Two unequal rooms joined by two doors

The hard box 0 < x < 12, 0 < y < 6 has a thin hard wall at x = 9, open for 1 < y < 2 and 3 < y < 5. Bound the lowest levels of the continuum −∇².

Bounds, including those on the lowest level's shift, are rounded outwards (lower ones down, upper ones up). Gaps, percentages and the shift come from the printed numbers.

Without the wall, the first levels are 5π²/144 = 0.3427 and π²/18 = 0.5483. With the doors shut, the first is 13π²/324 = 0.3960026. At energy E, the mode sin qy with q = mπ/6 has κ = √(q² − E), and with unit value at the wall and zero at both ends, its slope drops there by D = κ(coth 9κ + coth 3κ).

Weinstein's method lowers the levels by relaxing ψ = 0 on the wall to the single condition ∫gψ dy = 0. Take g = 1 on (0, 0.75), 5 on (0.75, 1), 8 on (2, 2.25), 5 on (2.25, 2.75), 12 on (2.75, 3), 8 on (5, 5.25) and 1 on (5.25, 6), so that G = ∫g sin qy dy = [1 + 4 cos(3q/4) − 5 cos(q) + 8 cos(2q) − 3 cos(9q/4) + 7 cos(11q/4) − 12 cos(3q) + 8 cos(5q) − 7 cos(21q/4) − cos(6q)]/q. At E = 0.388:

m | κ | D | G | G²/D ≤
1 | 0.337408i | −2.993 | 8.919 | −26.57
2 | 0.8418 | 1.694 | 2.615 | 4.04
3 | 1.442 | 2.885 | −1.081 | 0.41
4 | 1.9996 | 3.999 | −5.461 | 7.46
5 | 2.543 | 5.086 | 5.553 | 6.07
6 | 3.079 | 6.158 | 3.836 | 2.39
7 | 3.612 | 7.224 | 0.734 | 0.08
8 | 4.142 | 8.284 | −1.910 | 0.45
9 | 4.671 | 9.342 | −1.814 | 0.36
10 | 5.199 | 10.40 | 1.468 | 0.21

The later terms add at most 4.29, for a total of at most −0.81. A negative total means that the constraint removes the one level below E, so λ₁ ≥ 0.388. From above, let ψ solve −∇²ψ = Eψ in each room. Across the doors it is piecewise linear, with 0 at the ends and 3 at 1.5, 6 at 3.5, 6 at 4 and 5 at 4.5. Its transform is F = [−6 sin(q) + 12 sin(3q/2) − 6 sin(2q) − 12 sin(3q) + 12 sin(7q/2) + 2 sin(4q) + 8 sin(9q/2) − 10 sin(5q)]/q². At E = 0.391:

m | κ | D | F | F²D ≤
1 | 0.341825i | −5.0305 | 8.2768 | −344.6
2 | 0.8400 | 1.691 | −4.983 | 42.0
3 | 1.44097 | 2.882 | 0.671 | 1.3
4 | 1.999 | 3.998 | 4.738 | 89.8
5 | 2.542 | 5.084 | −4.023 | 82.3
6 | 3.0787 | 6.157 | −1.621 | 16.2
7 | 3.6115 | 7.223 | 0.409 | 1.3
9 | 4.6707 | 9.341 | 0.435 | 1.8
10 | 5.199 | 10.40 | 0.053 | 0.1
11 | 5.726 | 11.45 | 1.483 | 25.2

The modes that the table skips have F = 0. The later terms add at most 22.4, for a total of at most −62.2. This has the sign of ∫|∇ψ|² − Eψ², so λ₁ ≤ 0.391. With several functions of each kind the sums become matrices, whose negative eigenvalues count the levels. The first row below starts afresh, with a constant g on each piece of wall and a single hat function in each door, and later rows subdivide these, most finely near the wall's tips.

functions g, ψ | λ₁ | λ₂ | λ₃ | λ₄ | λ₁'s gap/shift | time
3, 2 | 0.3870 to 0.3910 | 0.715 to 0.738 | 1.076 to 1.175 | 1.213 to 1.224 | 56% | 0.1 s
10, 8 | 0.3882 to 0.3894 | 0.7231 to 0.7292 | 1.108 to 1.133 | 1.216 to 1.219 | 17% | 0.2 s
20, 16 | 0.38866 to 0.38895 | 0.7253 to 0.7270 | 1.117 to 1.124 | 1.217 to 1.218 | 4.0% | 0.2 s
44, 36 | 0.388788 to 0.388813 | 0.7260 to 0.7262 | 1.119 to 1.121 | 1.217 to 1.218 | 0.35% | 0.4 s

The shift of λ₁ from the shut room is 0.007189 to 0.007215, and the table divides by the first. That is 13% of what removing the wall would give, with 50% of it open.